Temple's inequality for a three-term power-law potential in four dimensions

(a) A particle in four dimensions has H = −∇² + V with V = r²/2 + 2r − 4/r (ħ²/2m = 1). E₀ is its lowest energy. Enclose E₀ from the mean and variance of H in simple states, with a proved bound on the next level.
(b) As in (a), with V = r²/2 + 2r − 6/r.
(c) As in (a), with V = r²/2 + 2r − 10/r.

Bounds are rounded outwards (lower ones down, upper ones up), ρ is rounded down, and energy variances are rounded up. Gaps and percentages come from the rounded numbers as printed.

(a) The ground state has no node, so work among radial states. Here ∇²ψ = ψ″ + 3ψ′/r, with weight r³.

Let E₁ be the next level in this sector. The Coulomb potential V₀ = −9/r has levels eₙ = −81/(2n + 3)². Since
  r(V − V₀ − 231/32) = r³/2 + 2r² − 231r/32 + 5 = (r − 5/4)²(r/2 + 16/5) + r²/20 ≥ 0
min–max gives E₁ ≥ −81/25 + 231/32 = 3183/800.

If E₁ ≥ ρ, then (H − E₀)(H − ρ) ≥ 0, so a state of mean energy η < ρ and variance σ² gives Temple's bounds η − σ²/(ρ − η) ≤ E₀ ≤ η. Take ρ = 39/10.

For ψ = φ = e^(−2r), (H + 4)ψ = (r²/2 + 2r + 2/r)φ. Averaging over the normalized φ², ⟨rⁿ⁺¹⟩/⟨rⁿ⟩ = (n + 4)/4, so ⟨1/r²⟩ = 8/3, ⟨1/r⟩ = 4/3, ⟨r⟩ = 1, ⟨r²⟩ = 5/4, ⟨r³⟩ = 15/8 and ⟨r⁴⟩ = 105/32. Then
  (ψ, (H + 4)ψ) = ⟨r²/2 + 2r + 2/r⟩ = 5/8 + 2 + 8/3 = 127/24
  ‖(H + 4)ψ‖² = ⟨r⁴/4 + 2r³ + 4r² + 2r + 8 + 4/r²⟩ = 105/128 + 15/4 + 5 + 2 + 8 + 32/3 = 11611/384
so η = −4 + 127/24 = 31/24 and σ² = 11611/384 − (127/24)² = 2575/1152. Thus E₀ ≥ 31/24 − (2575/1152)/(39/10 − 31/24) = 2177/5008 > 0.434.

For ψ = (1 + 5r/4)φ with φ = e^(−5r/2), (H − 1)ψ = (5r³/8 + 3r² − 113r/16 + 27/8 − 1/(4r))φ. Averaging over the normalized φ², ⟨rⁿ⁺¹⟩/⟨rⁿ⟩ = (n + 4)/5, so ⟨1/r²⟩ = 25/6, ⟨1/r⟩ = 5/3, ⟨r⟩ = 4/5, ⟨r²⟩ = 4/5, ⟨r³⟩ = 24/25, ⟨r⁴⟩ = 168/125, ⟨r⁵⟩ = 1344/625 and ⟨r⁶⟩ = 12096/3125. Then
  ‖ψ‖² = ⟨25r²/16 + 5r/2 + 1⟩ = 5/4 + 2 + 1 = 17/4
  (ψ, (H − 1)ψ) = ⟨25r⁴/32 + 35r³/8 − 373r²/64 − 91r/32 + 49/16 − 1/(4r)⟩ = 21/20 + 21/5 − 373/80 − 91/40 + 49/16 − 5/12 = 23/24
  ‖(H − 1)ψ‖² = ⟨25r⁶/64 + 15r⁵/4 + 11r⁴/64 − 1221r³/32 + 17873r²/256 − 3147r/64 + 955/64 − 27/(16r) + 1/(16r²)⟩ = 189/125 + 1008/125 + 231/1000 − 3663/100 + 17873/320 − 3147/80 + 955/64 − 45/16 + 25/96 = 24749/12000
so η = 1 + (23/24)/(17/4) = 125/102 and σ² = (24749/12000)/(17/4) − (23/102)² < 0.435. Thus E₀ ≥ 125/102 − 0.435/(39/10 − 125/102) > 1.062.

So 1.062 ≤ E₀ ≤ 1.226, a gap of 4.0% of the kinetic energy (4.14). Numerically (uncertified) E₀ ≈ 1.1580. On the same scale the lower bounds 0.434 and 1.062 miss it by 17% and 2.3%, and the upper bounds 1.292 and 1.226 by 3.2% and 1.6%. By Eckart's inequality the last state has a squared overlap of at least (ρ − η)/(ρ − E₀) ≥ (682/255)/(39/10 − 1.062) ≥ 0.942 with the true one.

(b) The Coulomb potential V₀ = −12/r has levels eₙ = −144/(2n + 3)². Since
  r(V − V₀ − 8) = r³/2 + 2r² − 8r + 6 = (r − 4/3)²(r/2 + 10/3) + 2/27 ≥ 0
min–max gives E₁ ≥ −144/25 + 8 = 56/25.

Take ρ = 11/5.

For ψ = (1 + r)φ with φ = e^(−3r), (H + 2)ψ = (r³/2 + 5r²/2 − 5r + 2)φ. Averaging over the normalized φ², ⟨rⁿ⁺¹⟩/⟨rⁿ⟩ = (n + 4)/6, so ⟨r⟩ = 2/3, ⟨r²⟩ = 5/9, ⟨r³⟩ = 5/9, ⟨r⁴⟩ = 35/54, ⟨r⁵⟩ = 70/81 and ⟨r⁶⟩ = 35/27. Then
  ‖ψ‖² = ⟨r² + 2r + 1⟩ = 5/9 + 4/3 + 1 = 26/9
  (ψ, (H + 2)ψ) = ⟨r⁴/2 + 3r³ − 5r²/2 − 3r + 2⟩ = 35/108 + 5/3 − 25/18 − 2 + 2 = 65/108
  ‖(H + 2)ψ‖² = ⟨r⁶/4 + 5r⁵/2 + 5r⁴/4 − 23r³ + 35r² − 20r + 4⟩ = 35/108 + 175/81 + 175/216 − 115/9 + 175/9 − 40/3 + 4 = 407/648
so η = −2 + (65/108)/(26/9) = −43/24 and σ² = (407/648)/(26/9) − (5/24)² = 1303/7488. Thus E₀ ≥ −43/24 − (1303/7488)/(11/5 + 43/24) > −1.836.

So −1.836 ≤ E₀ ≤ −1.791, a gap of 0.74% of the kinetic energy (6.06). Numerically (uncertified) E₀ ≈ −1.8095. On the same scale the lower bound misses it by 0.44%, and the upper by 0.31%. By Eckart's inequality this state has a squared overlap of at least (ρ − η)/(ρ − E₀) ≥ (479/120)/(11/5 + 1.836) ≥ 0.989 with the true one.

(c) The Coulomb potential V₀ = −12/r has levels eₙ = −144/(2n + 3)². Since
  r(V − V₀ − 35/8) = r³/2 + 2r² − 35r/8 + 2 = (r − 5/6)²(r/2 + 17/6) + 7/216 ≥ 0
min–max gives E₁ ≥ −144/25 + 35/8 = −277/200.

Take ρ = −3/2.

For ψ = φ = e^(−7r/2), (H + 49/4)ψ = (r²/2 + 2r + 1/(2r))φ. Averaging over the normalized φ², ⟨rⁿ⁺¹⟩/⟨rⁿ⟩ = (n + 4)/7, so ⟨1/r²⟩ = 49/6, ⟨1/r⟩ = 7/3, ⟨r⟩ = 4/7, ⟨r²⟩ = 20/49, ⟨r³⟩ = 120/343 and ⟨r⁴⟩ = 120/343. Then
  (ψ, (H + 49/4)ψ) = ⟨r²/2 + 2r + 1/(2r)⟩ = 10/49 + 8/7 + 7/6 = 739/294
  ‖(H + 49/4)ψ‖² = ⟨r⁴/4 + 2r³ + 4r² + r/2 + 2 + 1/(4r²)⟩ = 30/343 + 240/343 + 80/49 + 2/7 + 2 + 49/24 = 55543/8232
so η = −49/4 + 739/294 = −5725/588 and σ² = 55543/8232 − (739/294)² < 0.429. Thus E₀ ≥ −5725/588 − 0.429/(−3/2 + 5725/588) > −9.789.

So −9.789 ≤ E₀ ≤ −9.736, a gap of 0.42% of the kinetic energy (12.6). Numerically (uncertified) E₀ ≈ −9.7521. On the same scale the lower bound misses it by 0.29%, and the upper by 0.13%. By Eckart's inequality this state has a squared overlap of at least (ρ − η)/(ρ − E₀) ≥ (4843/588)/(−3/2 + 9.789) ≥ 0.9936 with the true one.